Ground-state bootstrap of two planar rotors with dipole-like coupling

The angles φⱼ have period 2π, and nⱼ = −i ∂/∂φⱼ has no cut-off. H = n₁² + n₂² + V, with
  V = −6 cos φ₁ − 6 cos φ₂ − 2 cos 2φ₁ − 0.75 cos(φ₁ + φ₂) − 0.25 cos(φ₁ − φ₂) − 2 cos 2φ₂.
Bound the ground energy E₀ on both sides.

Bounds, including derived ones, are rounded outwards (lower ones down, upper ones up). Gaps come from the printed numbers.

The ground state is invariant under (φ₁, φ₂) → (−φ₁, −φ₂) and (φ₁, φ₂) → (φ₂, φ₁). For an angle θ, write i[H, θ] = 2κm with [θ, m] = i, and V′ = i[m, V]. The stationarity of m sin tθ is the recursion 2κt⟨m cos tθ m⟩ = ⟨V′ sin tθ⟩ − ½κt³⟨cos tθ⟩. For instance, at t = 1:
  θ = 2φ₁: κ = 4, m = 0.5n₁, V′ = 3 sin φ₁ + 2 sin 2φ₁ + 0.375 sin(φ₁ + φ₂) + 0.125 sin(φ₁ − φ₂)
    ⟨m cos θ m⟩ = (16 + 24⟨cos φ₁⟩ − 32⟨cos 2φ₁⟩ + ⟨cos(φ₁ + φ₂)⟩ + 3⟨cos(φ₁ − φ₂)⟩ − 24⟨cos 3φ₁⟩ − 16⟨cos 4φ₁⟩ − 3⟨cos(3φ₁ + φ₂)⟩ − ⟨cos(3φ₁ − φ₂)⟩)/128
  θ = φ₁ + φ₂: κ = 2, m = 0.5n₁ + 0.5n₂, V′ = 3 sin φ₁ + 3 sin φ₂ + 2 sin 2φ₁ + 0.75 sin(φ₁ + φ₂) + 2 sin 2φ₂
    ⟨m cos θ m⟩ = (3 + 12⟨cos φ₁⟩ + 12⟨cos φ₂⟩ − 8⟨cos(φ₁ + φ₂)⟩ + 16⟨cos(φ₁ − φ₂)⟩ − 12⟨cos(2φ₁ + φ₂)⟩ − 12⟨cos(φ₁ + 2φ₂)⟩ − 8⟨cos(3φ₁ + φ₂)⟩ − 3⟨cos(2φ₁ + 2φ₂)⟩ − 8⟨cos(φ₁ + 3φ₂)⟩)/32

For a real periodic F, H is the local energy ε = (H exp F)/exp F plus a positive form in the operators ∂ⱼ − ∂ⱼF. Take
  F = 2.8 cos φ₁ + 2.8 cos φ₂ − 0.1 cos 2φ₁ + 0.1 cos(φ₁ + φ₂) − 0.1 cos 2φ₂
  ∂₁F = −2.8 sin φ₁ + 0.2 sin 2φ₁ − 0.1 sin(φ₁ + φ₂)
  ∂₂F = −2.8 sin φ₂ − 0.1 sin(φ₁ + φ₂) + 0.2 sin 2φ₂
  ε = −7.89 − 2.92 cos φ₁ − 2.92 cos φ₂ + 1.52 cos 2φ₁ − 0.55 cos(φ₁ + φ₂) − 0.21 cos(φ₁ − φ₂) + 1.52 cos 2φ₂ − 0.56 cos 3φ₁ + 0.28 cos(2φ₁ + φ₂) + 0.28 cos(φ₁ + 2φ₂) − 0.56 cos 3φ₂ + 0.02 cos 4φ₁ − 0.02 cos(3φ₁ + φ₂) + 0.01 cos(2φ₁ + 2φ₂) − 0.02 cos(φ₁ + 3φ₂) + 0.02 cos 4φ₂
A sum of squares proves ε ≥ −12.01, so E₀ ≥ −12.01.

At level L, an operator O combines products of up to L of V's exponentials, and of up to L − 1 with one nⱼ. Every state has ⟨O†O⟩ ≥ 0, and the ground state is stationary and has ⟨O†[H, O]⟩ ≥ 0 too. The least and greatest ⟨H⟩ that they allow bound E₀, by exactly checked semidefinite duals. The gap is from the lower bound to the best trial energy, relative to the zero-point energy, E₀ − min V ≈ 5.13.

L | operators | lower, from ⟨O†O⟩ alone | lower | upper | gap | seconds
1 | 15 | −11.885 | −11.884 | none | 0.0027 | 0.1
2 | 67 | −11.87017 | −11.8700601 | −11.859 | 9.9×10⁻⁷ | 0.9

Trial states give E₀ ≤ −11.86927 (a product state) and E₀ ≤ −11.8700550 (all |nⱼ| ≤ 15).

The constraints bound other means too. The last two columns are uncertified.

mean of | certified at level 2, with ⟨H⟩ ≤ the trial energy | an optimum of ⟨O†O⟩ ≥ 0 at level 1 | product state
cos(φ₁ − φ₂) | [0.80764, 0.80766] | 0.81 | 0.81
cos(φ₁ + φ₂) | [0.81370, 0.81372] | 0.81 | 0.81
cos φ₁ | [0.90034, 0.90036] | 0.90 | 0.90
cos 2φ₁ | [0.65954, 0.65956] | 0.66 | 0.66
n₁² | [1.19223, 1.19229] | 1.18 | 1.19
n₁n₂ | [0.02128, 0.02130] | 0.021 | 0 within 10⁻⁴

O = −sin φ₁ + sin φ₂ + 0.2 sin 2φ₁ − 0.2 sin 2φ₂ has zero mean, ⟨O[H, O]⟩ ≤ 0.814 and ⟨O²⟩ ≥ 0.174, so E₁ − E₀ ≤ 4.679 (diagonalization gives 4.654). The harmonic approximation min V + ½Σω, with min V ≈ −17 and ω ≈ 5.39, 5.57, gives −11.52, which is provably too high.